Lower bounds from spin-reflection positivity for a C₁₁H₁₁ radical with one octagon in the Pariser–Parr–Pople model

The molecule is C₁₁H₁₁, with the SMILES [CH2]C1=CC(=C)C=CC(=C)C=C1. Its 11 carbons, numbered in that order, have one π orbital each, and the 11 bonds are 1–2–3–4–5, 6–7–8–9, 10–11, 2–11, 4–6 and 8–10. The Hamiltonian is H = −t Σ hᵢⱼ + U Σ nᵢ↑nᵢ↓ + Σ Vᵢⱼ(nᵢ − 1)(nⱼ − 1), where hᵢⱼ = Σσ (c†ᵢσ cⱼσ + h.c.) hops along a bond. Here t = 2.4 eV and U = 11.26 eV. The geometry is idealized as flat, with bonds of 1.4 Å, regular rings and radial bonds from the rings. The last sum has each pair of atoms once. At r Å apart, Vᵢⱼ is Ohno's form U/√(1 + (Ur/14.4)²) rounded to 0.01 eV, which at the shortest distances gives 7.59 eV at 1.40 Å, 5.42 eV at 2.33 Å and 4.99 eV at 2.59 Å.

E(M) is the lowest energy of this finite lattice model with 11 π electrons and Sᶻ = M, that is, with total spin at least M. We certify these energies and the spin gap.

Bounds are rounded outwards (lower ones down, upper ones up), unless marked ≈. Differences and percentages come from the printed numbers, and errors marked < are rounded up.

Atoms 1, 3, 5, 6, 8 and 11 form one sublattice, against five in the other, and we start from half the difference, M = 1/2. Exchange particles and holes for the down spins, with a sign on one sublattice. A state becomes a 462×462 matrix W, indexed by the occupations a of six up electrons and b of six down holes. H acts as L(W) = TW + WT + D∘W, where T is the spinless hopping, ∘ multiplies entries, and D(a, b) = ½Σᵢⱼ Vᵢⱼ(aᵢ − bᵢ)(aⱼ − bⱼ) with Vᵢᵢ = 11.26 eV. Moving one electron from atom 1 to 2 costs D = 11.26 − 7.59 = 3.67 eV. The matrix V has no eigenvalue below 1.73 eV, so the cross term −a·Vb is minus a Gram matrix.

Replacing a Hermitian W by |W| can't raise that term and changes no other, so some lowest state has W₀ ⪰ 0 (Lieb). If W ≻ 0 and L(W) ⪰ eW, then E(1/2) tr(W₀W) = tr(W₀L(W)) ≥ e tr(W₀W). This matrix form of Barta's bound needs only 462×462 factorizations for 213,444 amplitudes. The Hückel levels are ±5.2534, ±4.1569, ±3.8833, ±1.4833, ±1.0964 and 0 eV. W = 1 has L(W) = 2T, so the lowest six give e ≈ 2×(−15.8733) = −31.7466 eV. The best determinant found gives −20.99751 eV and a converged Lanczos vector −22.45867 eV. Errors below are measured from the latter, as shares of the correlation energy between the two, 1.46116 eV.

The matrix exp(−βT) is a projected spin-density-wave state, and multiplying its entries by exp(−gD), a Jastrow factor, keeps it positive (β and g are in 1/eV). With tr W² = 1 and δ = 10⁻⁷ added to the diagonal, the largest e and the Rayleigh quotient bracket E(1/2) (a dash is below −100):

β | g = 0 | g = 0.02 | g = 0.05 | g = 0.07 | g = 0.1
0.3 | [−31.5, −20.4] | [−24.9, −20.1] | [−24.4, −19.6] | [−24.7, −19.1] | [−25.2, −18.2]
0.5 | [–, −21.2] | [−70, −21.50] | [−25.8, −21.59] | [−23.41, −21.48] | [−24.0, −21.0]
0.7 | [–, −21.0] | [–, −21.53] | [−38, −21.93] | [−25.4, −22.01] | [−24.0, −21.87]
1.5 | [–, −20.3] | [–, −21.0] | [−66, −21.81] | [−47, −22.10] | [−37, −22.24]
3 | [–, −20.0] | [–, −20.8] | [−86, −21.65] | [−69, −21.98] | [−59, −22.18]
10 | [–, −20.0] | [–, −20.8] | [–, −21.62] | [–, −21.95] | [–, −22.16]

The best lower bound here, at β = 0.5 and g = 0.07, errs by 65%, and the best upper bound, at β = 1.5 and g = 0.1, by 15%. The latter state's own lower bound is worse than that of W = 1. Lanczos vectors grown from W = 1 needn't be positive, so δ is tuned for their lower bounds.

steps | least eigenvalue of W | δ | E(1/2) ≥ | error | E(1/2) ≤ | error
4 | −0.04 | 0.1 | −26.67 | 288% | −18.590 | 265%
8 | −0.009 | 0.1 | −23.97 | 103% | −21.873 | 40%
12 | −0.007 | 0.3 | −26.80 | 297% | −22.359 | 6.8%
16 | −0.003 | 0.03 | −26.15 | 253% | −22.445 | 0.94%
24 | −2×10⁻⁴ | 0.001 | −22.98 | 36% | −22.45835 | 0.022%
32 | −2×10⁻⁵ | 3×10⁻⁴ | −22.525 | 4.5% | −22.45867 | <0.0007%

After 96 Lanczos steps, W's eigenvalues begin 0.891, 0.245, 0.216, 0.162 and 0.132. With δ = 10⁻⁷ it proves −22.45870 ≤ E(1/2) ≤ −22.45867 eV, in 2.8 s. Other sectors go the same way.

M | size of W | free electrons | E(M) ≥ | E(M) ≤ | E(M) − E(M − 1)
1/2 | 462 | −31.7466 | −22.4587 | −22.4586 | –
3/2 | 330 | −29.5538 | −20.9615 | −20.9614 | [1.4971, 1.4973]
5/2 | 165 | −26.5872 | −18.9270 | −18.9269 | [2.0344, 2.0346]
7/2 | 55 | −18.8206 | −13.2039 | −13.2038 | [5.7230, 5.7232]
9/2 | 11 | −10.5068 | −6.8867 | −6.8866 | [6.3171, 6.3173]
11/2 | 1 | 0.0000 | 0.0000 | 0.0000 | [6.8866, 6.8867]

So the ground state is a doublet, and the lowest state of higher spin is 1.4971 to 1.4973 eV above it, against 2.1928 eV for free electrons.